Anticommuting sets for the XY model in a field on an infinite two-leg ladder

Each site has a spin ½ with Pauli matrices X, Y, Z, and a string is a product of these. H is the sum of h over all shifts of the site numbers by multiples of 2. Enclose the ground-state energy per cell, e₀, for
  (a) h = −2X₁X₂ − 4X₁X₃ − 4X₂X₄ − 4Y₁Y₂ − Y₁Y₃ − Y₂Y₄ − 5Z₁ − 5Z₂
  (b) h = 2X₁X₂ + X₁X₃ + X₂X₄ + 4Y₁Y₂ + 2Y₁Y₃ + 2Y₂Y₄ − Z₁ − Z₂
  (c) h = −4X₁X₂ − X₁X₃ − X₂X₄ − 2Y₁Y₂ − 3Y₁Y₃ − 3Y₂Y₄ − Z₁ − Z₂

Bounds are rounded outwards (lower ones down, upper ones up). Percentages come from the rounded numbers as printed.

(a) Giving each term its own lowest eigenvalue, e₀ ≥ −26. After averaging the state over shifts, a string and its shifts have the same mean. These terms anticommute:
  X₁X₂ with Y₁Y₃, Y₂Y₄, Z₁, Z₂
  X₁X₃ with Y₁Y₂, Z₁, Y₃Y₄, Y₃Y₅, Z₃
  X₂X₄ with Y₁Y₂, Z₂, Y₃Y₄, Y₄Y₆, Z₄
  Y₁Y₂ with Z₁, Z₂
  Y₁Y₃ with Z₁, X₃X₄, X₃X₅, Z₃
  Y₂Y₄ with Z₂, X₃X₄, X₄X₆, Z₄
A sum Σ aP of mutually anticommuting strings squares to Σ a², so it is at least −√(Σ a²). Splitting the terms into such groups,
  −5Z₁ − 4Y₁Y₂ − 4X₁X₃ ≥ −√(25 + 16 + 16) = −√57
  −2X₁X₂ − Y₁Y₃ ≥ −√(4 + 1) = −√5
  −5Z₄ − Y₂Y₄ − 4X₄X₆ ≥ −√(25 + 1 + 16) = −√42
and e₀ ≥ −√5 − √42 − √57 ≥ −16.2667.

Putting a = ⟨P⟩ gives Σ⟨P⟩² ≤ 1 on any such set. These inequalities can be added with weights, even where the sets overlap. The weighted sets
  7 × {X₁X₃, Y₁Y₂, Z₁}
  2 × {X₁X₂, Y₁Y₃, Z₁}
  7 × {X₂X₄, Y₁Y₂, Z₂}
  2 × {X₁X₂, Y₂Y₄, Z₂}
  1 × {Y₁Y₃, X₃X₅, Z₃}
  1 × {Y₂Y₄, X₄X₆, Z₄}
add up to 4⟨X₁X₂⟩² + 8⟨X₁X₃⟩² + 8⟨X₂X₄⟩² + 14⟨Y₁Y₂⟩² + 3⟨Y₁Y₃⟩² + 3⟨Y₂Y₄⟩² + 10⟨Z₁⟩² + 10⟨Z₂⟩² ≤ 20. By Cauchy–Schwarz, with each squared coupling divided by its coefficient in that sum,
  ⟨h⟩² ≤ 20·(4/4 + 16/8 + 16/8 + 16/14 + 1/3 + 1/3 + 25/10 + 25/10) = 4960/21,
so e₀ ≥ −15.3685.

For an upper bound, take the state (unnormalized, with Z = 1 on ↑), repeated every two sites:
  7|↑↑⟩ + 5|↑↓⟩ + 5|↓↑⟩ + 2|↓↓⟩ on sites 1 and 2, with ⟨X₁⟩ = ⟨X₂⟩ = 90/103, ⟨Y₁⟩ = ⟨Y₂⟩ = 0, ⟨Z₁⟩ = ⟨Z₂⟩ = 45/103, ⟨X₁X₂⟩ = 78/103, ⟨Y₁Y₂⟩ = 22/103
A term's mean is the product of its parts' means in the blocks. This gives ⟨h⟩ = −2·(78/103) − 4·(90/103)·(90/103) − 4·(90/103)·(90/103) − 4·(22/103) − 5·(45/103) − 5·(45/103) ≤ −12.8458.

Hence −15.3685 ≤ e₀ ≤ −12.8458, a gap of 20% of the trial energy's depth below the spectrum's mean (at 0). A ring of 12 sites gives −12.892 (uncertified).

(b) Term by term, e₀ ≥ −14. Grouping the terms,
  −Z₁ + 4Y₁Y₂ + X₁X₃ ≥ −√(1 + 16 + 1) = −3√2
  2X₁X₂ + 2Y₁Y₃ ≥ −√(4 + 4) = −2√2
  −Z₄ + 2Y₂Y₄ + X₄X₆ ≥ −√(1 + 4 + 1) = −√6
and e₀ ≥ −5√2 − √6 ≥ −9.5206.

The weighted sets
  1 × {X₁X₃, Y₁Y₂, Z₁}
  1 × {X₁X₂, Y₁Y₃, Z₁}
  1 × {X₂X₄, Y₁Y₂, Z₂}
  1 × {X₁X₂, Y₂Y₄, Z₂}
add up to 2⟨X₁X₂⟩² + ⟨X₁X₃⟩² + ⟨X₂X₄⟩² + 2⟨Y₁Y₂⟩² + ⟨Y₁Y₃⟩² + ⟨Y₂Y₄⟩² + 2⟨Z₁⟩² + 2⟨Z₂⟩² ≤ 4. By Cauchy–Schwarz,
  ⟨h⟩² ≤ 4·(4/2 + 1 + 1 + 16/2 + 4 + 4 + 1/2 + 1/2) = 84,
so e₀ ≥ −2√21 ≥ −9.1652.

For an upper bound, take the uniform mixture with Y₁Y₂ = Y₁Y₃ = −1, repeated every two sites. Only products of the fixed strings have nonzero means, so ⟨X₁X₂⟩ = ⟨X₁X₃⟩ = ⟨X₂X₄⟩ = ⟨Z₁⟩ = ⟨Z₂⟩ = 0, ⟨Y₂Y₄⟩ = −1. This gives ⟨h⟩ = 4·(−1) + 2·(−1) + 2·(−1) = −8.

Hence −9.1652 ≤ e₀ ≤ −8, a gap of 15% of the trial energy's depth below the spectrum's mean (at 0). A ring of 12 sites gives −8.456.

(c) Term by term, e₀ ≥ −16. Grouping the terms,
  −Z₁ − 4X₁X₂ − 3Y₁Y₃ ≥ −√(1 + 16 + 9) = −√26
  −2Y₁Y₂ − X₁X₃ ≥ −√(4 + 1) = −√5
  −Z₄ − 3Y₂Y₄ − X₄X₆ ≥ −√(1 + 9 + 1) = −√11
and e₀ ≥ −√5 − √11 − √26 ≥ −10.6518.

The weighted sets
  3 × {X₁X₃, Y₁Y₂, Z₁}
  8 × {X₁X₂, Y₁Y₃, Z₁}
  3 × {X₂X₄, Y₁Y₂, Z₂}
  8 × {X₁X₂, Y₂Y₄, Z₂}
  1 × {Y₁Y₃, X₃X₅, Z₃}
  1 × {Y₂Y₄, X₄X₆, Z₄}
add up to 16⟨X₁X₂⟩² + 4⟨X₁X₃⟩² + 4⟨X₂X₄⟩² + 6⟨Y₁Y₂⟩² + 9⟨Y₁Y₃⟩² + 9⟨Y₂Y₄⟩² + 12⟨Z₁⟩² + 12⟨Z₂⟩² ≤ 24. By Cauchy–Schwarz,
  ⟨h⟩² ≤ 24·(16/16 + 1/4 + 1/4 + 4/6 + 9/9 + 9/9 + 1/12 + 1/12) = 104,
so e₀ ≥ −2√26 ≥ −10.1981.

For an upper bound, take the state, repeated every two sites:
  4i|↑↑⟩ + 5|↑↓⟩ + 5|↓↑⟩ − 3i|↓↓⟩ on sites 1 and 2, with ⟨X₁⟩ = ⟨X₂⟩ = 0, ⟨Y₁⟩ = ⟨Y₂⟩ = −14/15, ⟨Z₁⟩ = ⟨Z₂⟩ = 7/75, ⟨X₁X₂⟩ = 26/75, ⟨Y₁Y₂⟩ = 74/75
This gives ⟨h⟩ = −4·(26/75) − 2·(74/75) − 3·(−14/15)·(−14/15) − 3·(−14/15)·(−14/15) − 7/75 − 7/75 = −658/75 ≤ −8.7733.

Hence −10.1981 ≤ e₀ ≤ −8.7733, a gap of 16% of the trial energy's depth below the spectrum's mean (at 0). A ring of 12 sites gives −8.946.